Making a bootstrap see the offset charge of two capacitively coupled Josephson junctions

Superconducting islands 1 and 2 and the ground, 0, are joined by the junctions 1–0 (area 2) and 2–0. A junction of the default area, 1, has capacitance C and Josephson energy 3, in units of e²/2C. A further capacitance 0.5C joins 1–2. H = 4(n − g)ᵀc⁻¹(n − g) + V, where c is the capacitance matrix in units of C, nⱼ = −i ∂/∂φⱼ counts Cooper pairs, with no cut-off, the offset charges are g = (0.5, 0.5), and
  V = −6 cos φ₁ − 3 cos φ₂.
Bound the ground energy E₀.

Bounds, including those on the charging energy, ε and the shift, are rounded outwards (lower ones down, upper ones up). Gaps and percentages come from the printed numbers.

Here c = [2.5, −0.5; −0.5, 1.5], so the charging energy at g = 0 is (12n₁² + 8n₁n₂ + 20n₂²)/7. With the offsets it is (12n₁² + 8n₁n₂ + 20n₂² − 16n₁ − 24n₂ + 10)/7. With uⱼ = exp(iφⱼ), n − g has the same commutators as n, so squares alone can't prove more than the ground energy at g = 0. But charges are integers, which makes each of these products P nonnegative:
  n₁(n₁ − 1), n₂(n₂ − 1), (n₁ + n₂ − 1)(n₁ + n₂ − 2), (n₁ − n₂)(n₁ − n₂ − 1)

Subtracting
  0.6n₂(n₂ − 1)
leaves the charging energy (60n₁² + 40n₁n₂ + 79n₂² − 80n₁ − 99n₂ + 50)/35, which is at least 0.15 for all real n. Its offset can only raise the energy, so E₀ ≥ 0.15 + min ε, where ε is the local energy of any exp F under (60n₁² + 40n₁n₂ + 79n₂²)/35 + V. Take
  F = 1.1 cos φ₁ + 0.6 cos φ₂
  ∂₁F = −1.1 sin φ₁
  ∂₂F = −0.6 sin φ₂
  ε = (−2526 − 7200 cos φ₁ − 2880 cos φ₂ + 1815 cos 2φ₁ + 660 cos(φ₁ + φ₂) − 660 cos(φ₁ − φ₂) + 711 cos 2φ₂)/1750
A sum of squares proves ε ≥ −5.93, so E₀ ≥ −5.78. With more harmonics,
  F = 1.47 cos φ₁ + 0.79 cos φ₂ − 0.08 cos 2φ₁ − 0.02 cos(φ₁ + φ₂) + 0.11 cos(φ₁ − φ₂) − 0.04 cos 2φ₂
  ε = (−1822690 − 2225018 cos φ₁ − 834264 cos φ₂ + 913376 cos 2φ₁ + 417384 cos(φ₁ + φ₂) − 255008 cos(φ₁ − φ₂) + 239403 cos 2φ₂ − 282240 cos 3φ₁ − 97600 cos(2φ₁ + φ₂) + 179920 cos(2φ₁ − φ₂) − 78324 cos(φ₁ + 2φ₂) + 149582 cos(φ₁ − 2φ₂) − 99856 cos 3φ₂ + 15360 cos 4φ₁ + 5120 cos(3φ₁ + φ₂) − 14080 cos(3φ₁ − φ₂) + 5836 cos(2φ₁ + 2φ₂) + 6859 cos(2φ₁ − 2φ₂) + 3168 cos(φ₁ + 3φ₂) − 10384 cos(φ₁ − 3φ₂) + 5056 cos 4φ₂)/700000
Now ε ≥ −5.4, so E₀ ≥ −5.25. On the charge states (−1, 1), (0, 0), (0, 1), (1, 0), (1, 1),
  H = [26/7, 0, −3, 0, 0; 0, 10/7, −1.5, −3, 0; −3, −1.5, 6/7, 0, −3; 0, −3, 0, 6/7, −1.5; 0, 0, −3, −1.5, 10/7],
and the vector (0.4, 0.7, 1, 0.71, 0.78) gives E₀ ≤ −3.7.

Level L imposes ⟨O†O⟩ ≥ 0 on products of up to L of V's exponentials, or up to L − 1 and one charge, and ⟨O†PO⟩ ≥ 0 on products of up to L − 1. The duals are checked exactly. The gap is the distance to the best upper bound, relative to the shift E₀(g) − E₀(0) ≈ 0.0690.

L | free moments | lower bound without P | with P | gap | seconds
1 | 15 | −5.495 | −5.479 | 7.4 | 0.03
2 | 67 | −5.083 | −5.000 | 0.41 | 0.1
3 | 167 | −5.04767 | −4.97490 | 0.048 | 1
4 | 315 | −5.0420 | −4.97225 | 0.0093 | 15

A trial state with all |nⱼ| ≤ 15 gives E₀ ≤ −4.97161. At g = 0, the last bound without P and a similar trial state put E₀(0) in [−5.0420, −5.04056], so the shift lies in [0.06831, 0.07039]. At level 2 the heaviest term with P is about 1.3 O†PO, with P = n₂(n₂ − 1) and O ≈ 1 − 0.2u₂ − 0.2u₂⁻¹, rounded to tenths and without any smaller terms.

kept at level 3 (selected cases) | lower bound | part of the full gain
no P | −5.04767 | 0%
only ⟨P⟩ ≥ 0 | −5.04767 | 0%
⟨O†PO⟩ with up to one exponential | −4.98767 | 82.5%
only single islands' P | −4.97490 | 100%
only P = n₁(n₁ − 1) | −5.04621 | 2.0%
only P = n₂(n₂ − 1) | −4.97610 | 98.4%
only P = (n₁ + n₂ − 1)(n₁ + n₂ − 2) | −5.04767 | 0%
everything | −4.97490 | 100%

The last optimum without P has ⟨n⟩ = g, and its least ⟨P⟩ is ⟨n₂(n₂ − 1)⟩ = 0.0080, so ⟨P⟩ ≥ 0 by itself doesn't exclude it.

As the first offset varies, with the products P shifted to follow it:

g₁ | E₀, from level 3 and a trial state
0 | [−4.9761, −4.9723]
0.1 | [−4.9761, −4.9723]
0.2 | [−4.9761, −4.9721]
0.3 | [−4.9759, −4.9718]
0.4 | [−4.9752, −4.9716]